Weighted clusters for the transverse-field Ising ferromagnet on a 1/8-depleted body-centred cubic lattice, J = (−1, −1, −1), h = 7

Spins 1/2 with Pauli matrices X, Y, Z sit on an infinite body-centred cubic lattice with 1/8 of its sites removed. Its 3D cell has seven sites (A, B, C, D1 to D4), and D1(0,−1,0) is D1 shifted by (0,−1,0) cells. Each cell's 24 bonds form three symmetry classes:
class 1, J₁ = −1: A–D1, A–D1(0,−1,0), A–D2, A–D2(−1,0,0), A–D3, A–D3(0,−1,0), A–D4, A–D4(1,0,0) (making sheets)
class 2, J₂ = −1: B–D1, B–D1(1,0,0), B–D2, B–D2(0,1,0), B–D3, B–D3(1,0,0), B–D4(1,0,0), B–D4(1,1,0) (making sheets)
class 3, J₃ = −1: C–D1(0,0,1), C–D1(0,−1,1), C–D2, C–D2(−1,0,0), C–D3, C–D3(0,−1,0), C–D4(0,0,1), C–D4(1,0,1) (making sheets)
H = Σ J ZᵢZⱼ − h Σ Xᵢ counts each bond once, with h = 7. Bound the ground-state energy per site, e.

Bounds are rounded outwards (lower ones down, upper ones up). Gaps and percentages come from the printed numbers.

Let z₁, z₂, z₃ be the means of ⟨ZZ⟩ over each class and x(A), x(B), x(C), x(D) those of ⟨X⟩ over each letter's sites. Then e = −(8/7)z₁ − (8/7)z₂ − (8/7)z₃ − x(A) − x(B) − x(C) − 4x(D). A site's X term anticommutes with its half of its bonds, of norm 4 at an A site, 4 at a B site, 4 at a C site and 3 at a D site. Their squares add, so e ≥ −(1/7)√(7² + 4²) − (1/7)√(7² + 4²) − (1/7)√(7² + 4²) − (4/7)√(7² + 3²) ≥ −7.8072.

Any state bounds e from above. These repeat a unit along the given cell vectors, perhaps with commuting or disjoint gates on top, so that interval arithmetic can evaluate them on the infinite lattice.
optimized unit | repeated by | e ≤
seven unentangled spins | (1,0,0) (0,1,0) (0,0,1) | −7 + 10⁻⁶
seven spins with 24 commuting gates exp(−iθSᶻSᶻ), one a bond, in local axes | (1,0,0) (0,1,0) (0,0,1) | −7.1201
one 15-site and one 13-site cluster | (2,1,−1) (1,−1,0) (0,1,1) | −7.0689
one 14-site cluster joined by three 4-site and one 2-site gate | (1,1,0) (1,0,−1) (1,−1,0) | −7.1038

For Anderson's cluster bound, spread one cell's total couplings, −8 for z₁, −8 for z₂, −8 for z₃, −7 for x(A), −7 for x(B), −7 for x(C) and −28 for x(D), over the matching terms in a cluster, to make an operator W. Averaged over its symmetry copies, ⟨W⟩ = 7e in the ground state, so e ≥ λ/7 for its lowest eigenvalue λ. The weights can be tuned, and other terms added with weights that cancel over equivalent places, since neither changes that average. These are five of 38 clusters tried with tuned weights, each the best trade-off of bound and simplicity in its size range, except IV, picked as a weaker contrast:
I, D1 with its six neighbours: D1, A, A(0,1,0), B, B(−1,0,0), C(0,0,−1), C(0,1,−1)
II, D1 with its six neighbours and two further sites: D1, A, A(0,1,0), D3, C(0,0,−1), C(0,1,−1), D3(0,0,−1), B, B(−1,0,0)
III, D1 with its six neighbours and four further sites: D1, A, A(0,1,0), B, B(−1,0,0), C(0,0,−1), C(0,1,−1), D4, D4(1,0,0), D4(0,1,0), D4(1,1,0)
IV, a square with six of its 18 neighbours and one further site: A, D2, C, D2(−1,0,0), D1, D1(0,−1,0), C(0,0,−1), B, B(−1,0,0), B(0,−1,0), B(−1,−1,0)
V, D1 with its six neighbours and six further sites: D1, A, A(0,1,0), D3, C(0,0,−1), C(0,1,−1), D3(0,0,−1), B, B(−1,0,0), D4, D4(1,0,0), D4(0,1,0), D4(1,1,0)

The table has certified lower bounds on e, with the number of free weights in brackets. The gap is from a row's best bound to the best trial state's energy, relative to that energy's magnitude, 7.1201.
cluster | sites | bonds by class | equal weights | tuned weights | added pair terms | added three-site terms | gap | seconds
I | 7 | 2+2+2 | −7.2605 | none free | none free | none free | 2.0% | <0.1
II | 9 | 4+4+4 | −7.3130 | −7.2350 (5) | −7.2332 (11) | −7.2332 (39) | 1.6% | 0.7
III | 11 | 6+6+6 | −7.2870 | −7.2175 (4) | −7.2171 (10) | −7.2171 (37) | 1.4% | 2
IV | 11 | 4+8+4 | −7.2799 | none free | none free | −7.2796 (5) | 2.2% | 0.7
V | 13 | 8+8+8 | −7.2637 | −7.2028 (9) | −7.2007 (21) | not run | 1.1% | 10
On V, tuned weights close 42% of the gap from −7.2637 and added pair terms 1.5%. The 9 sites of II beat the 11 of IV by 0.0464.

Number the sites of III from 1 to 11. Each row's terms share its weight evenly.
for | terms | equal weight | mean in a ground state of that W | tuned weight
z₁ | 1–2, 1–3 | −8/3 | 0.209 | −6.6
z₁ | 2–8, 2–9, 3–10, 3–11 | −16/3 | 0.187 | −1.4
z₂ | 1–4, 1–5 | −8/3 | 0.210 | −6.6
z₂ | 4–9, 4–11, 5–8, 5–10 | −16/3 | 0.181 | −1.4
z₃ | 1–6, 1–7 | −8/3 | 0.209 | −6.6
z₃ | 6–8, 6–9, 7–10, 7–11 | −16/3 | 0.187 | −1.4
x(A) | 2, 3 | −7 | 0.947 | −7
x(B) | 4, 5 | −7 | 0.948 | −7
x(C) | 6, 7 | −7 | 0.947 | −7
x(D) | 1 | −5.6 | 0.904 | −26.5
x(D) | 8, 9, 10, 11 | −22.4 | 0.956 | −1.5
Equal weights let x(D) be 0.904 on site 1 but 0.956 on the equivalent site 8. Tuning gives these two terms the weights −27 and −0.38, and both means become 0.949 in a mixture of the tuned W's lowest states. With these rounded weights, interval Cholesky factorization proves W ≥ −50.5220, so e ≥ −7.2175.

The best lower bound is the table's entry for V with added pair terms, whose certificate isn't printed. So −7.2007 ≤ e ≤ −7.1201, which is 0.1201 to 0.2007 below the unentangled state's −7. Quantum Monte Carlo on 1008 sites at temperature 1/10 gives an uncertified −7.1378 ± 0.0026, 78% of the way from the lower bound to the upper.
uncertified mean | optimum of cluster V | best trial state | difference × coefficient in e
z₁ | 0.1470 | 0.0688 | 0.0894
z₂ | 0.1470 | 0.0688 | 0.0894
z₃ | 0.1479 | 0.0688 | 0.0904
x(A) | 0.9587 | 0.9807 | −0.0220
x(B) | 0.9587 | 0.9807 | −0.0220
x(C) | 0.9578 | 0.9807 | −0.0229
x(D) | 0.9551 | 0.9855 | −0.1216
The last column adds up to 0.0807, which differs from cluster V's gap of 0.0806 owing to rounding.

Retuning cluster III, without added terms, at other values of h gives these bounds, beside some of its uncertified means:
h | e ≥ | x(A) | x(B) | x(C) | x(D)
1 | −3.5031 | 0.13 | 0.13 | 0.13 | 0.17
3 | −4.1053 | 0.41 | 0.41 | 0.41 | 0.49
5 | −5.3966 | 0.83 | 0.83 | 0.83 | 0.83
9 | −9.1552 | 0.98 | 0.98 | 0.98 | 0.97
11 | −11.1222 | 0.99 | 0.99 | 0.99 | 0.98
15 | −15.0867 | 1.00 | 1.00 | 1.00 | 0.99
Used as a trial state at another h, the original ground state has energy e + (−(1/7)x(A) − (1/7)x(B) − (1/7)x(C) − (4/7)x(D))(h − 7), which can't be below that row's bound. Since e ≤ −7.1201, h = 15 gives (1/7)x(A) + (1/7)x(B) + (1/7)x(C) + (4/7)x(D) ≤ (−15.0867 + 7.1201)/(−8) ≤ 0.996 and h = 5 gives (1/7)x(A) + (1/7)x(B) + (1/7)x(C) + (4/7)x(D) ≥ (−5.3966 + 7.1201)/2 ≥ 0.861.